Grand potential of free fermions on a three-dimensional net with coordination 4 and 5 at T = 1/2

The infinite net has sites A, B, C and D in each cell (r₁,r₂,r₃). The bonds are A–B, A–C(1,0,−1), A–D, A–D(0,1,0), A–D(0,0,−1), B–C, B–C(0,1,0), B–D(−1,1,−1), C–D and their translates, where a bare letter means cell 0. Spinless fermions hop with the one-particle matrix h, whose elements are −1 on every bond, with site energies 2 on A, D and 0 on B, C measured from the chemical potential. With Boltzmann's constant 1, bound W = 1/2 − T ln 2 − Ω, where Ω is the grand potential per site.

Bounds are rounded outwards (lower ones down, upper ones up), and the gaps between them come from the printed numbers.

Over h's eigenvalues ε, Ω = ⟨ε⟩/2 − T⟨ln 2cosh(ε/2T)⟩. So W is the mean of g(x) = (1/2) ln cosh(√x) over the spectrum of x = h². As a sum of T ln(1 + x/ν²) over Matsubara frequencies ν, g has derivatives of alternating sign. The absolute entries of h map the site weights (2, 1, 1, 2) to (12, 6, 6, 12), at most 6 times as much, so x ≤ 36.

Summing the squares in a row of hᵏ gives the diagonal of h²ᵏ.
At A and D, h²: 2² + 5×1² = 9; h⁴: 9² + 3×4² + 4×2² + 14×1² = 159; h⁶: 34² + 2×22² + 21² + 14² + 12² + 8×6² + 6×4² + 2×3² + 16×2² + 24×1² = 3395.
At B and C, h²: 4×1² = 4; h⁴: 4² + 4×2² + 10×1² = 42; h⁶: 14² + 12² + 2×8² + 2×6² + 5×4² + 2×3² + 14×2² + 22×1² = 716; h⁸: 50² + 2×42² + 2×41² + 3×26² + 25² + 18² + 3×17² + 2×14² + 4×12² + 3×10² + 3×8² + 10×6² + 5² + 23×4² + 7×3² + 28×2² + 26×1² = 15648.

For k = 0, 1, …, the moments mₖ = ⟨xᵏ⟩ begin 1, 13/2, 201/2, 4111/2, 95673/2, 2408213/2, 64128603/2, 1783182505/2. The means of (36 − x)xᵏ begin 59/2, 267/2, 3125/2, 52323/2, 1036015/2, 22567065/2.

A Gauss, Radau or Lobatto rule replaces the spectrum by a few weighted nodes with the same moments up to order K, fixing none, one or both ends of x's range as nodes. The others are the roots of a polynomial that is orthogonal under the weight which vanishes at those ends. The rule integrates a Hermite interpolant of g, whose remainder has one sign, so rules with a node at 0 give lower bounds and the others upper bounds.
K = 1: Lobatto gives (59/72) g(0) + (13/72) g(36), so W ≥ 0.479.
   Gauss gives g(13/2), so W ≤ 0.932.
K = 2: Radau gives (233/402) g(0) + (169/402) g(201/13), so W ≥ 0.680.
   Radau gives 0.9373 g(267/59) + (233/3714) g(36) ≈ 0.6787 + 0.1665, so W ≤ 0.846.
K = 3: Lobatto gives 0.5026 g(0) + 0.4695 g(3125/267) + 0.02792 g(36) ≈ 0 + 0.6406 + 0.0741, so W ≥ 0.714.
   Gauss, from the roots of 233x² − 5609x + 13042, gives 0.7936 g(2.608) + 0.2064 g(21.47) ≈ 0.381 + 0.407, so W ≤ 0.788.
K = 4: Radau, from the roots of 6521x² − 208719x + 1164976, gives 0.3980 g(0) + 0.47905 g(7.2022) + 0.12295 g(24.805) ≈ 0 + 0.4779 + 0.2636, so W ≥ 0.741.
   Radau, from the roots of 56543x² − 1126341x + 2102308, gives 0.7350 g(2.085) + 0.25166 g(17.835) + 0.01331 g(36) ≈ 0.2958 + 0.4442 + 0.0353, so W ≤ 0.776.
K = 5: Lobatto, from the roots of 161716x² − 4350255x + 19225021, gives 0.3454 g(0) + 0.4808 g(5.574) + 0.1660 g(21.33) + 0.007760 g(36) ≈ 0 + 0.4031 + 0.3258 + 0.0206, so W ≥ 0.749.
   Gauss, from the roots of 927326x³ − 39049717x² + 391196675x − 524400422, gives 0.6578 g(1.580) + 0.2725 g(12.99) + 0.06969 g(27.54) ≈ 0.211 + 0.397 + 0.159, so W ≤ 0.767.

Gaps are relative to the last row's midpoint, W ≈ 0.758, and some odd K are skipped.
K | W ≥ | W ≤ | gap/W
6 | 0.7541 | 0.7631 | 1.2%
7 | 0.7557 | 0.7603 | 0.61%
8 | 0.7566 | 0.7591 | 0.33%
10 | 0.75729 | 0.75800 | 0.094%
12 | 0.75751 | 0.75773 | 0.029%
14 | 0.757579 | 0.757644 | 0.0086%
These rules and 14 exact moments took 0.4 s. The high-temperature series begins 13/8 − 67/16 + 4111/180 − 542147/3360 ≈ −141.1, with growing terms. Over a range of T, K = 8 gives:
T | W ≥ | W ≤
2 | 0.356523 | 0.356524
1 | 0.566082 | 0.566123
1/2 | 0.7566 | 0.7591
1/4 | 0.880 | 0.897
1/8 | 0.944 | 0.980

Now reverse the hopping's sign on the A–B bonds.
At A and D, h²: 2² + 5×1² = 9; h⁴: 9² + 3×4² + 2×2² + 14×1² = 151; h⁶: 34² + 21² + 2×20² + 12² + 10² + 6×6² + 6×4² + 12×2² + 26×1² = 3027.
At B and C, h²: 4×1² = 4; h⁴: 4² + 2×2² + 10×1² = 34; h⁶: 12² + 10² + 2×6² + 5×4² + 10×2² + 24×1² = 460.
The moments become 1, 13/2, 185/2, 3487/2, 74953/2, 1732853/2, …, first differing at m₂. With the same K for both models, it takes K = 5 to prove that this lowers Ω, by W ≥ 0.768 against the old bound, W ≤ 0.767.